Concavity in a coupling for hard-core bosons on a graph of eight sites and eight bonds

The bonds ⟨ij⟩ are 1–2, 2–3, 2–4, 3–5, 3–6, 4–6, 4–7, 6–8. N bosons, at most one to a site, have H = Σ [V nᵢnⱼ − t(bᵢ†bⱼ + bⱼ†bᵢ)]. Bound the lowest eigenvalue E(V) over the whole range given, and at its midpoint the ground-state mean O of dH/dV, which is Σ nᵢnⱼ.
  (a) N = 6; t = 2; −4 ≤ V ≤ 2
  (b) N = 6; t = 1; 1 ≤ V ≤ 7
  (c) N = 6; t = 1; −5 ≤ V ≤ −3

Bounds are rounded outwards (lower ones down, upper ones up). Percentages come from the rounded numbers as printed.

(a) No off-diagonal element is positive, so by Perron–Frobenius some ground state is nonnegative and has every symmetry. Up to the site permutations (1 5 8 7)(2 3 6 4) and (1 8)(2 6), the amplitudes (with their weights) are ψ₁ on 11111100 (4), ψ₂ on 11111010 (4), ψ₃ on 11111001 (8), ψ₄ on 11110101 (2), ψ₅ on 11101011 (4), ψ₆ on 11100111 (4), ψ₇ on 11001111 (2). The weight w counts the configurations that share an amplitude. H is symmetric for the squared norm Σ wψ², and ⟨H⟩ = Σ wψ(Hψ)/Σ wψ². On the amplitudes, H acts as
  (Hψ)₁ = 6Vψ₁ − 4ψ₃
  (Hψ)₂ = 5Vψ₂ − 4ψ₃
  (Hψ)₃ = −2ψ₁ − 2ψ₂ + 4Vψ₃ − 2ψ₅ − 2ψ₆
  (Hψ)₄ = 6Vψ₄ − 4ψ₆
  (Hψ)₅ = −4ψ₃ + 3Vψ₅ − 4ψ₇
  (Hψ)₆ = −4ψ₃ − 2ψ₄ + 4Vψ₆ − 2ψ₇
  (Hψ)₇ = −8ψ₅ − 4ψ₆ + 2Vψ₇

For any positive ψ, the lowest level is a weighted average of the entry-by-entry ratios Hψ/ψ, as the overlap of ψ with that nonnegative ground state shows. So the least ratio is a lower bound (Barta). Barta's bound at the two ends:
  at V = −4, ψ = (45, 13, 18, 50, 8, 20, 9) gives Hψ = (−1152, −332, −460, −1280, −204, −510, −216) and E ≥ −128/5 = −25.6
  at V = 2, ψ = (3, 3, 9, 4, 26, 13, 43) gives Hψ = (0, −6, −18, −4, −52, −26, −88) and E ≥ −88/43 ≥ −2.05
A minimum of linear functions is concave, so in between E lies above the chord through these bounds: E ≥ −9.9 + 3.925V.

The trial state (7, 6, 10, 9, 12, 12, 15) gives
  E ≤ [−1120 − 960 − 5920 − 864 − 4800 − 4224 − 4320 + (1176 + 720 + 3200 + 972 + 1728 + 2304 + 900)V]/(196 + 144 + 800 + 162 + 576 + 576 + 450) = (−22208 + 11000V)/2904,
so −13.825 ≤ E(−1) ≤ −11.43. The midpoint's ground state is a trial state at both ends, so E(midpoint ± s) ≤ E(midpoint) ± sO. Thus (−2.05 + 11.43)/3 ≤ O ≤ (−11.43 + 25.6)/3, or 3.126 ≤ O ≤ 4.724. Numerically (uncertified) E(−1) ≈ −11.438 and O ≈ 3.798, so the range is 42% of |O|.

(b) Now
  (Hψ)₁ = 6Vψ₁ − 2ψ₃
  (Hψ)₂ = 5Vψ₂ − 2ψ₃
  (Hψ)₃ = −ψ₁ − ψ₂ + 4Vψ₃ − ψ₅ − ψ₆
  (Hψ)₄ = 6Vψ₄ − 2ψ₆
  (Hψ)₅ = −2ψ₃ + 3Vψ₅ − 2ψ₇
  (Hψ)₆ = −2ψ₃ − ψ₄ + 4Vψ₆ − ψ₇
  (Hψ)₇ = −4ψ₅ − 2ψ₆ + 2Vψ₇

Barta's bound at the two ends:
  at V = 1, ψ = (3, 3, 9, 4, 26, 13, 43) gives Hψ = (0, −3, −9, −2, −26, −13, −44) and E ≥ −44/43 ≥ −1.03
  at V = 7, ψ = (1, 1, 2, 1, 14, 4, 55) gives Hψ = (38, 31, 36, 34, 180, 52, 706) and E ≥ 706/55 ≥ 12.83
The chord gives E ≥ −3.34 + 2.31V.

The trial state (0, 0, 1, 0, 6, 2, 15) gives
  E ≤ [−64 − 768 − 136 − 840 + (32 + 432 + 64 + 900)V]/(8 + 144 + 16 + 450) = (−1808 + 1428V)/618,
so 5.900 ≤ E(4) ≤ 6.32. The ends then give (12.83 − 6.32)/3 ≤ O ≤ (6.32 + 1.03)/3, or 2.170 ≤ O ≤ 2.450. Numerically E(4) ≈ 6.296 and O ≈ 2.265, so the range is 12% of |O|.

(c) Now
  (Hψ)₁ = 6Vψ₁ − 2ψ₃
  (Hψ)₂ = 5Vψ₂ − 2ψ₃
  (Hψ)₃ = −ψ₁ − ψ₂ + 4Vψ₃ − ψ₅ − ψ₆
  (Hψ)₄ = 6Vψ₄ − 2ψ₆
  (Hψ)₅ = −2ψ₃ + 3Vψ₅ − 2ψ₇
  (Hψ)₆ = −2ψ₃ − ψ₄ + 4Vψ₆ − ψ₇
  (Hψ)₇ = −4ψ₅ − 2ψ₆ + 2Vψ₇

Barta's bound at the two ends:
  at V = −5, ψ = (42, 2, 5, 50, 1, 6, 1) gives Hψ = (−1270, −60, −151, −1512, −27, −181, −26) and E ≥ −30.24
  at V = −3, ψ = (44, 6, 10, 48, 3, 11, 3) gives Hψ = (−812, −110, −184, −886, −53, −203, −52) and E ≥ −443/24 ≥ −18.46
The chord gives E ≥ −0.79 + 5.89V.

The trial state (13, 1, 2, 15, 0, 2, 0) gives
  E ≤ [−208 − 16 − 256 − 120 − 152 + (4056 + 20 + 128 + 2700 + 64)V]/(676 + 4 + 32 + 450 + 16) = (−752 + 6968V)/1178,
so −24.350 ≤ E(−4) ≤ −24.29. The ends then give (−18.46 + 24.29) ≤ O ≤ (−24.29 + 30.24), or 5.830 ≤ O ≤ 5.950. Numerically E(−4) ≈ −24.309 and O ≈ 5.904, so the range is 2.0% of |O|.